Testing the textbook uncertainty estimate for a three-term power-law potential in three dimensions

(a) A particle in three dimensions has H = −∇² + V with V = r/2 − 2/r + 2/r² (ħ²/2m = 1). E₀ is its lowest energy. The kinetic energy here is at least (9/4)/⟨r²⟩. Let C be the minimum over s > 0 of F = 9/(4s²) + V(s). Prove or refute the claim E₀ ≥ C.
(b) As in (a), with V = 2r − 2/r + 2/r².
(c) As in (a), with V = 9r − 2/r + 2/r².

Bounds, including those on C, are rounded outwards (lower ones down, upper ones up), and energy variances are rounded up. Gaps and percentages come from the rounded numbers as printed.

(a) The ground state has no node, so work among radial states. Here ∇²ψ = ψ″ + 2ψ′/r, with weight r².

Jensen's inequality would settle it if V were convex in r², but r/2 and −2/r are concave in it. Here F = s/2 − 2/s + 17/(4s²), and
  s²(F − 53/50) = s³/2 − 53s²/50 − 2s + 17/4 = (s − 25/12)²(s/2 + 7/300) + (s − 391/192)² + 173/110592 ≥ 0
while F(2) = 1 − 1 + 17/16 = 17/16 < 1.063. So C is at most that, and at least 53/50 = 1.06.

Let E₁ be the next level in this sector. The Kratzer potential V₀ = 2/r² − 6/r has levels eₙ = −9/(n + 2)². Since
  r(V − V₀ − 14/5) = r²/2 − 14r/5 + 4 = (1/2)(r − 14/5)² + 2/25 ≥ 0
min–max gives E₁ ≥ −1 + 14/5 = 9/5. If E₁ ≥ ρ, then (H − E₀)(H − ρ) ≥ 0, so a state of mean energy η < ρ and variance σ² gives Temple's bounds η − σ²/(ρ − η) ≤ E₀ ≤ η.

For ψ = (1 + 4r/3)φ with φ = r e^(−4r/3), (H − 1)ψ = (2r²/3 − 173r/54 + 47/9 − 2/r)φ. Averaging over the normalized φ², ⟨rⁿ⁺¹⟩/⟨rⁿ⟩ = 3(n + 5)/8, so ⟨1/r²⟩ = 16/27, ⟨1/r⟩ = 2/3, ⟨r⟩ = 15/8, ⟨r²⟩ = 135/32, ⟨r³⟩ = 2835/256 and ⟨r⁴⟩ = 8505/256. Then
  ‖ψ‖² = ⟨16r²/9 + 8r/3 + 1⟩ = 15/2 + 5 + 1 = 27/2
  (ψ, (H − 1)ψ) = ⟨8r³/9 − 292r²/81 + 203r/54 + 23/9 − 2/r⟩ = 315/32 − 365/24 + 1015/144 + 23/9 − 4/3 = 93/32
  ‖(H − 1)ψ‖² = ⟨4r⁴/9 − 346r³/81 + 50233r²/2916 − 8779r/243 + 3247/81 − 188/(9r) + 4/r²⟩ = 945/64 − 6055/128 + 251165/3456 − 43895/648 + 3247/81 − 376/27 + 64/27 = 1603/1728
so η = 1 + (93/32)/(27/2) = 175/144 and σ² = (1603/1728)/(27/2) − (31/144)² < 0.0224. Thus E₀ ≥ 175/144 − 0.0224/(9/5 − 175/144) > 1.176. That exceeds C, so the claim is true here.

So 1.176 ≤ E₀ ≤ 1.216, a gap of 4.4% of the zero-point energy (0.912). Numerically (uncertified) E₀ ≈ 1.2030. On the same scale the lower bound misses it by 3.0%, and the upper by 1.4%. C ≈ 1.0606 lies below the numerical E₀ by 16% of that scale.

(b) Jensen's inequality would settle it if V were convex in r², but 2r and −2/r are concave in it. Here F = 2s − 2/s + 17/(4s²), and
  s²(F − 53/15) = 2s³ − 53s²/15 − 2s + 17/4 = (s − 7/5)²(2s + 163/95) + (20/57)(s − 159/100)² ≥ 0
while F(3/2) = 3 − 4/3 + 17/9 = 32/9 < 3.556. So C is at most that, and at least 53/15 > 3.533.

The Kratzer potential V₀ = 2/r² − 8/r has levels eₙ = −16/(n + 2)². Since
  r(V − V₀ − 48/7) = 2r² − 48r/7 + 6 = 2(r − 12/7)² + 6/49 ≥ 0
min–max gives E₁ ≥ −16/9 + 48/7 = 320/63 > 81/16.

For ψ = (1 + 2r)φ with φ = r e^(−2r), (H − 4)ψ = (4r² − 14r + 12 − 2/r)φ. Averaging over the normalized φ², ⟨rⁿ⁺¹⟩/⟨rⁿ⟩ = (n + 5)/4, so ⟨1/r²⟩ = 4/3, ⟨1/r⟩ = 1, ⟨r⟩ = 5/4, ⟨r²⟩ = 15/8, ⟨r³⟩ = 105/32 and ⟨r⁴⟩ = 105/16. Then
  ‖ψ‖² = ⟨4r² + 4r + 1⟩ = 15/2 + 5 + 1 = 27/2
  (ψ, (H − 4)ψ) = ⟨8r³ − 24r² + 10r + 8 − 2/r⟩ = 105/4 − 45 + 25/2 + 8 − 2 = −1/4
  ‖(H − 4)ψ‖² = ⟨16r⁴ − 112r³ + 292r² − 352r + 200 − 48/r + 4/r²⟩ = 105 − 735/2 + 1095/2 − 440 + 200 − 48 + 16/3 = 7/3
so η = 4 + (−1/4)/(27/2) = 215/54 and σ² = (7/3)/(27/2) − (1/54)² = 503/2916. Thus E₀ ≥ 215/54 − (503/2916)/(81/16 − 215/54) = 10709/2802 > 3.821. That exceeds C, so the claim is true here.

So 3.821 ≤ E₀ ≤ 3.982, a gap of 8.3% of the zero-point energy (1.95). Numerically (uncertified) E₀ ≈ 3.9484. On the same scale the lower bound misses it by 6.5%, and the upper by 1.7%. C ≈ 3.5392 lies below the numerical E₀ by 21% of that scale.

(c) Jensen's inequality would settle it if V were convex in r², but 9r and −2/r are concave in it. Here F = 9s − 2/s + 17/(4s²), and
  s²(F − 278/25) = 9s³ − 278s²/25 − 2s + 17/4 = 9s(s − 11/12)² + (1377/256)(s − 8/9)² + 7s²/6400 ≥ 0
while F(7/8) = 63/8 − 16/7 + 272/49 = 4367/392 < 11.15. So C is at most that, and at least 278/25 = 11.12.

The Kratzer potential V₀ = 2/r² − 16/r has levels eₙ = −64/(n + 2)². Since
  r(V − V₀ − 112/5) = 9r² − 112r/5 + 14 = 9(r − 56/45)² + 14/225 ≥ 0
min–max gives E₁ ≥ −64/9 + 112/5 = 688/45 > 61/4.

For ψ = (1 + 4r)φ with φ = r e^(−3r), (H − 13)ψ = (36r² − 79r + 42 − 6/r)φ. Averaging over the normalized φ², ⟨rⁿ⁺¹⟩/⟨rⁿ⟩ = (n + 5)/6, so ⟨1/r²⟩ = 3, ⟨1/r⟩ = 3/2, ⟨r⟩ = 5/6, ⟨r²⟩ = 5/6, ⟨r³⟩ = 35/36 and ⟨r⁴⟩ = 35/27. Then
  ‖ψ‖² = ⟨16r² + 8r + 1⟩ = 40/3 + 20/3 + 1 = 21
  (ψ, (H − 13)ψ) = ⟨144r³ − 280r² + 89r + 18 − 6/r⟩ = 140 − 700/3 + 445/6 + 18 − 9 = −61/6
  ‖(H − 13)ψ‖² = ⟨1296r⁴ − 5688r³ + 9265r² − 7068r + 2712 − 504/r + 36/r²⟩ = 1680 − 5530 + 46325/6 − 5890 + 2712 − 756 + 108 = 269/6
so η = 13 + (−61/6)/21 = 1577/126 and σ² = (269/6)/21 − (61/126)² < 1.91. Thus E₀ ≥ 1577/126 − 1.91/(61/4 − 1577/126) > 11.81. That exceeds C, so the claim is true here.

So 11.81 ≤ E₀ ≤ 12.52, a gap of 15% of the zero-point energy (4.82). Numerically (uncertified) E₀ ≈ 12.319. On the same scale the lower bound misses it by 11%, and the upper by 4.2%. C ≈ 11.124 lies below the numerical E₀ by 25% of that scale.